Is there a gap in a qutrit chain with the moves 01 ↔ 10 and 12 ↔ 21?

Each site of an infinite chain has the states |0⟩, |1⟩, |2⟩, and H = Σhᵢ, where hᵢ acts on 2 consecutive sites as P₁ + P₂ + P₃, with orthogonal projectors on
P₁: 2|01⟩ − |10⟩
P₂: 3|12⟩ + |21⟩
P₃: the span of |11⟩, |20⟩, |22⟩
Bound Δ, the infimum of the positive spectrum over all finite defects and domain walls between zero-energy states.

All bounds are rounded outwards (lower ones down, upper ones up). The percentage width comes from the printed bounds, as does the percentage after “at least”, which is rounded down.

The moves conserve the counts N(1) and N(2). Up to period 3, the repeating pattern on which no term acts is 0.

Upper bounds. H maps a finite defect in such patterns only to other shapes and positions of it, and any positive level among these is at least Δ (z is the Bloch phase per step, tried at ±1). A search of hundreds of defects for low levels gave these examples:
- …000 1 000… only hops, in steps of 1. On it 5H = 5 − 2z − 2z⁻¹. At z = 1 this is 1/5.
- …000 12 000… reaches more than 1000 shapes. Keeping 3, 10, 40, 200, 1000 of them, always adding the narrowest neighbour (widths up to 3, 6, 21, 101, 501), and minimizing ⟨H²⟩/⟨H⟩, which ignores zero modes, gives Δ ≤ 0.863, 0.1710, 0.1710, 0.1710, 0.1710.

On 3 sites, h₁+h₂ splits the strings on which it acts into connected classes:
001 010 100: [[4,−2,0], [−2,5,−2], [0,−2,1]]/5, eigenvalues 0, 3/5, 7/5
011 101 110: [[9,−2,0], [−2,5,−2], [0,−2,6]]/5, eigenvalues 3/5, 7/5, 2
012 021 102: [[17,3,−4], [3,1,0], [−4,0,2]]/10, characteristic polynomial x(25x² − 50x + 7), eigenvalues 0, (5 − 3√2)/5, (5 + 3√2)/5
020 (and 3 more with this spectrum): 1
111 (and 2 more with this spectrum): 2
112 121 211 (and 1 more with this spectrum): [[19,3,0], [3,10,3], [0,3,11]]/10, eigenvalues 7/10, 13/10, 2
120 201 210: [[19,0,3], [0,18,−4], [3,−4,3]]/10, characteristic polynomial (x − 2)(25x² − 50x + 7), eigenvalues (5 − 3√2)/5, (5 + 3√2)/5, 2

Lower bounds. Let εₘ be the least nonzero level of m consecutive terms with open ends. Terms more than 1 apart commute, so their products are ≥ 0, and ‖h‖ ≤ 1. Squaring the block and adding its translates, as Knabe did, then gives Δ ≥ (mεₘ − 1)/(m − 1), which no length below makes positive. More flexibly, a semidefinite program makes Σᵢⱼhᵢhⱼ/(m − |i − j|) − γΣhᵢ/m + Y⊗1 − 1⊗Y ≥ 0 on the block, where Y acts on the excited states of m − 1 terms, within each class of strings that they connect. Over all translates Y cancels and only distant products are missing, so H² ≥ γH and Δ ≥ γ.
m | largest matrix | εₘ ≥ | in the class of | unknowns in Y | γ | seconds
2 | 3 | 0.1514 | 012 | 5 | fails (≈ −0.51) | 0.01
3 | 6 | 0.0619 | 0012 | 37 | 0.0864 | 0.08
4 | 10 | 0.0439 | 00012 | 191 | 0.146 | 0.2
5 | 20 | 0.0395 | 000012 | 951 | 0.1658 | 1
6 | 35 | 0.0383 | 0000012 | 4845 | 0.1696 | 20
7 | 70 | 0.0379 | 00000012 | – | not run | 0.4

What mattered at m = 5. Each version of that inequality is limited by a worst block state (uncertified), whose products at distance 0, 1, … add up to about the best γ, in units of its energy. With Y = 0 it has 1, 3, 13, 47, 36% of its energy on successive terms, whereas Y forces equal shares.
version | % of its energy in the leading parts of h | products by distance | γ
Y = 0 | P₁: 64, P₂: 36 | 1.000, −1.201, ≈0, ≈0, ≈0 | none
no products beyond distance 1 | P₁: 39, P₃: 33, P₂: 28 | 1.000, −1.173 | none
full | P₃: 41, P₁: 38, P₂: 21 | 1.000, −0.963, 0.125, 0.004, ≈0 | 0.1658

So 0.1696 ≤ Δ ≤ 0.1710, a width of 0.82% of the upper bound. The level ε₇ ≤ 0.0380, with ≈0, <1, 1, 4, 13, 46, 36% of its energy on successive terms, lies at least 77% below Δ: the ends put it inside the bulk gap.